A sum of squares for three coupled anharmonic coordinates

(a) A particle in three dimensions has H = −∇² + V with V = x²z²/4 + 2y⁴ − y²z²/2 + 4z⁴ + 2x² − 4xy + 2y² (ħ²/2m = 1). E₀ is its lowest energy. Enclose E₀ between a sum of squares and a Gaussian.
(b) As in (a), with V = x²z²/4 + 2y⁴ − y²z² + 4z⁴ + 2x² − 4xy + 2y².
(c) As in (a), with V = x²z²/4 + 2y⁴ − 4y²z² + 4z⁴ + 2x² − 4xy + 2y².

Bounds are rounded outwards (lower ones down, upper ones up). Gaps and percentages come from the rounded numbers as printed.

(a) For any real vector field W, H = ΣAᵢ†Aᵢ + U with Aᵢ = ∂ᵢ + Wᵢ and U = V + div W − |W|². So E₀ ≥ min U.

W = (x, y, z) has div W = 3 and |W|² = x² + y² + z², so
  U = x²z²/4 + 2y⁴ − y²z²/2 + 4z⁴ + x² − 4xy + y² − z² + 3
    = 2(y² − z²/8 − 3/4)² + (127/32)(z² − 22/127)² + x²z²/4 + (x − 2y)² + 223/127
and E₀ ≥ 223/127 > 1.75.

W = (x/2, y, 3z/2) has div W = 3 and |W|² = x²/4 + y² + 9z²/4, so
  U = x²z²/4 + 2y⁴ − y²z²/2 + 4z⁴ + 7x²/4 − 4xy + y² − 9z²/4 + 3
    = 2(y² − 3z²/8 − 9/28)² + (119/32)(z² − 18/49)² + x²z²/4 + y²z² + (7/4)(x − 8y/7)² + 786/343
and E₀ ≥ 786/343 > 2.29.

W = (7x/6 − 2y/3, 5y/3 − 2x/3, 5z/3) has div W = 9/2 and |W|² = 65x²/36 − 34xy/9 + 29y²/9 + 25z²/9, so
  U = x²z²/4 + 2y⁴ − y²z²/2 + 4z⁴ + 7x²/36 − 2xy/9 − 11y²/9 − 25z²/9 + 9/2
    = 2(y² − z²/6 − 25/72)² + (71/18)(z² − 325/852)² + x²z²/4 + y²z²/6 + (7/36)(x − 4y/7)² + 13y²/126 + 7064/1917
and E₀ ≥ 7064/1917 > 3.68.

Upper bound. Let ψ² be Gaussian with covariance C = [[α, κ, 0], [κ, β, 0], [0, 0, δ]] and mean 0, so that its kinetic energy is tr C⁻¹/4. Here ⟨V⟩ = αδ/4 + 6β² − βδ/2 + 12δ² + 2α − 4κ + 2β. With α = 3/8, β = 1/4, δ = 1/4 and κ = 3/32, E₀ ≤ (64/87 + 32/29 + 1) + (3/128 + 3/8 − 1/32 + 3/4 + 3/4 − 3/8 + 1/2) = 53801/11136 < 4.84.

So 3.68 ≤ E₀ ≤ 4.84, a gap of 25% of the zero-point energy. Numerically (uncertified) E₀ ≈ 4.731. On the same scale the lower bounds 1.75, 2.29 and 3.68 miss it by 63%, 52% and 22%, and the upper by 2.3%.

(b) W = (x, y, z) has div W = 3 and |W|² = x² + y² + z², so
  U = x²z²/4 + 2y⁴ − y²z² + 4z⁴ + x² − 4xy + y² − z² + 3
    = 2(y² − z²/4 − 3/4)² + (31/8)(z² − 7/31)² + x²z²/4 + (x − 2y)² + 52/31
and E₀ ≥ 52/31 > 1.67.

W = (x/2, y, 3z/2) has div W = 3 and |W|² = x²/4 + y² + 9z²/4, so
  U = x²z²/4 + 2y⁴ − y²z² + 4z⁴ + 7x²/4 − 4xy + y² − 9z²/4 + 3
    = 2(y² − 3z²/8 − 9/28)² + (119/32)(z² − 18/49)² + x²z²/4 + y²z²/2 + (7/4)(x − 8y/7)² + 786/343
and E₀ ≥ 786/343 > 2.29.

W = (5x/4 − 5y/8, 7y/4 − 5x/8, 7z/4) has div W = 19/4 and |W|² = 125x²/64 − 15xy/4 + 221y²/64 + 49z²/16, so
  U = x²z²/4 + 2y⁴ − y²z² + 4z⁴ + 3x²/64 − xy/4 − 93y²/64 − 49z²/16 + 19/4
    = 2(y² − z²/4 − 117/256)² + (31/8)(z² − 933/1984)² + x²z²/4 + (3/64)(x − 8y/3)² + y²/24 + z²/8 + 6895/1984
and E₀ ≥ 6895/1984 > 3.47.

Upper bound. Here ⟨V⟩ = αδ/4 + 6β² − βδ + 12δ² + 2α − 4κ + 2β. With α = 1/2, β = 1/4, δ = 1/4 and κ = 1/8, E₀ ≤ (4/7 + 8/7 + 1) + (1/32 + 3/8 − 1/16 + 3/4 + 1 − 1/2 + 1/2) = 1077/224 < 4.81.

So 3.47 ≤ E₀ ≤ 4.81, a gap of 29% of the zero-point energy. Numerically (uncertified) E₀ ≈ 4.700. On the same scale the lower bounds 1.67, 2.29 and 3.47 miss it by 64%, 51% and 26%, and the upper by 2.3%.

(c) W = (2x/3, 2y/3, 2z/3) has div W = 2 and |W|² = 4x²/9 + 4y²/9 + 4z²/9, so
  U = x²z²/4 + 2y⁴ − 4y²z² + 4z⁴ + 14x²/9 − 4xy + 14y²/9 − 4z²/9 + 2
    = 2(y² − z² − 16/63)² + 2(z² − 23/63)² + x²z²/4 + (14/9)(x − 9y/7)² + 6368/3969
and E₀ ≥ 6368/3969 > 1.60.

W = (6x/5 − 7y/10, 7y/5 − 7x/10, 6z/5) has div W = 19/5 and |W|² = 193x²/100 − 91xy/25 + 49y²/20 + 36z²/25, so
  U = x²z²/4 + 2y⁴ − 4y²z² + 4z⁴ + 7x²/100 − 9xy/25 − 9y²/20 − 36z²/25 + 19/5
    = 2(y² − z² − 1/4)² + 2(z² − 61/100)² + x²z²/4 + (7/100)(x − 18y/7)² + 61y²/700 + 7327/2500
and E₀ ≥ 7327/2500 > 2.93.

Upper bound. Here ⟨V⟩ = αδ/4 + 6β² − 4βδ + 12δ² + 2α − 4κ + 2β. With α = 1/2, β = 1/4, δ = 1/4 and κ = 1/8, E₀ ≤ (4/7 + 8/7 + 1) + (1/32 + 3/8 − 1/4 + 3/4 + 1 − 1/2 + 1/2) = 1035/224 < 4.63.

So 2.93 ≤ E₀ ≤ 4.63, a gap of 38% of the zero-point energy. Numerically (uncertified) E₀ ≈ 4.476. On the same scale the lower bounds 1.60 and 2.93 miss it by 64% and 35%, and the upper by 3.4%.